Quantum bond vibrations in a C₁₃H₁₁ skeleton with one six-membered ring and one seven-membered ring

In a Su–Schrieffer–Heeger model without Coulomb terms, 13 π electrons in all, each of spin ½, move on 13 carbon atoms, bonded along 1–2–3–4–5–6–7–8–9–10–11–12–13–3, 4–9. The one-electron matrix h has −t on each of the 14 bonds, and each t is the coordinate of its own untruncated oscillator, with the potential (t − 1)²/κ and the quantum ω. In units of an unstrained bond's hopping, κ = 0.4 and ω = 0.1. Enclose the ground energy E, counted from the free oscillators' zero-point energy.

Bounds are rounded outwards (lower ones down, upper ones up), and both terms of a bond's energy are rounded so as to lower it. The tables' gaps come from the printed numbers.

At t = 1, det(x + h) = (x − 1)(x + 1)(x¹¹ − 13x⁹ + 60x⁷ − 120x⁵ − 2x⁴ + 99x³ + 6x² − 24x − 4). The occupied Hückel levels are −2.350, −1.772, −1.589, −1.177, −1.000, −0.704, 0.183, the last singly, which give −17.001. A Lewis structure that doubles 2–3, 4–9, 5–6, 7–8, 10–11, 12–13, at t = 1.4, gives E ≤ −6·2.4 = −14.4.

At any geometry the electrons' energy is at least −tr|X|, with X = h − μ, and tr|X| ≤ tr(A + XA⁻¹X)/2 for every matrix A > 0. That is quadratic in the t's, so H lies above a set of softened harmonic oscillators. For μ = 0 and a diagonal A, each atom adds −A/2. A bond gains −ct², with c the mean of 1/A on its two atoms, and its ground energy is −c/(1 − κc) + (ω/2)(√(1 − κc) − 1).
A = 1.9, as in McClelland's bound, gives E ≥ −13·0.95 − 14(0.6667 + 0.0056) = −21.7622. Better, take A = 1.4 on the one atom with one bond, 1.8 on the nine atoms with two bonds and 2.2 on the three atoms with three bonds:
one bond of type 1–2: c = 40/63, 1 − κc = 47/63, energy −0.8511 − 0.0069
six bonds of type 2–2: c = 5/9, 1 − κc = 7/9, energy −0.7143 − 0.006
five bonds of type 2–3: c = 50/99, 1 − κc = 79/99, energy −0.633 − 0.0054
two bonds of type 3–3: c = 5/11, 1 − κc = 9/11, energy −0.5556 − 0.0048
So E ≥ −(1·1.4 + 9·1.8 + 3·2.2)/2 − 1·0.858 − 6·0.7203 − 5·0.6384 − 2·0.5604 = −21.5926.

From above, relaxing the bonds to t = 1 + κp, with p the bond order, moves the levels to −2.88, −2.22, −1.98, −1.46, −1.28, −0.93, 0.22, at an elastic cost of 2.140. From the unrounded levels, that determinant gives E ≤ −19.133, and mixing in states with one phonon and one electron–hole pair gives E ≤ −19.167 (30 ms). The tables give upper minus lower bound relative to the upper bound's gain over Hückel, here 2.166. The choice A = |X|, with μ at the Fermi level, makes the inequality exact at one geometry, but here μ lies on the half-filled level, so |X| is singular. The first two rows are worked above, and the last bound is a separate certificate with a full matrix A.
A | E ≥ | gap
a number | −21.7622 | 120%
by number of bonds | −21.5926 | 112%
optimized (10 ms) | −19.402 | 11%

The optimized A leaves frequencies of 0.51, 0.57, 0.59, 0.64, 0.68, 0.73, 0.79, 0.83, 0.83, 0.86, 0.87, 0.88, 0.88, 0.90 times ω. Against the determinant it loses 0.269, 35% of that in the potential's minimum and 65% in zero-point energy, while the phonon admixture gains 0.034. Uncertified:
bonds | relaxed t | mean t in the lower bound
1–2 | 1.35 | 1.35
2–3, 9–10 | 1.18 | 1.18
3–4 | 1.17 | 1.17
3–13 | 1.24 | 1.24
4–5, 8–9 | 1.25 | 1.24
4–9 | 1.21 | 1.21
5–6, 7–8, 12–13 | 1.27 | 1.27
6–7 | 1.26 | 1.26
10–11 | 1.30 | 1.29
11–12 | 1.22 | 1.22

one change | range of relaxed t | E ≥, optimized A | E ≤ | gap
ω = 0.03 | as above | −19.266 | −19.144 | 5.7%
ω = 0.3 | as above | −19.703 | −19.222 | 22%
ω = 0.5 | as above | −19.963 | −19.267 | 31%
ω = 1 | as above | −20.540 | −19.355 | 50%
κ = 0.1 | 1.04 to 1.08 | −17.637 | −17.542 | 18%
κ = 0.2 | 1.08 to 1.17 | −18.231 | −18.084 | 14%
κ = 0.3 | 1.13 to 1.26 | −18.818 | −18.625 | 12%
κ = 1.2 | 1.45 to 2.07 | −24.064 | −23.510 | 8.5%
κ = 1.5 | 1.53 to 2.35 | −25.833 | −25.146 | 8.4%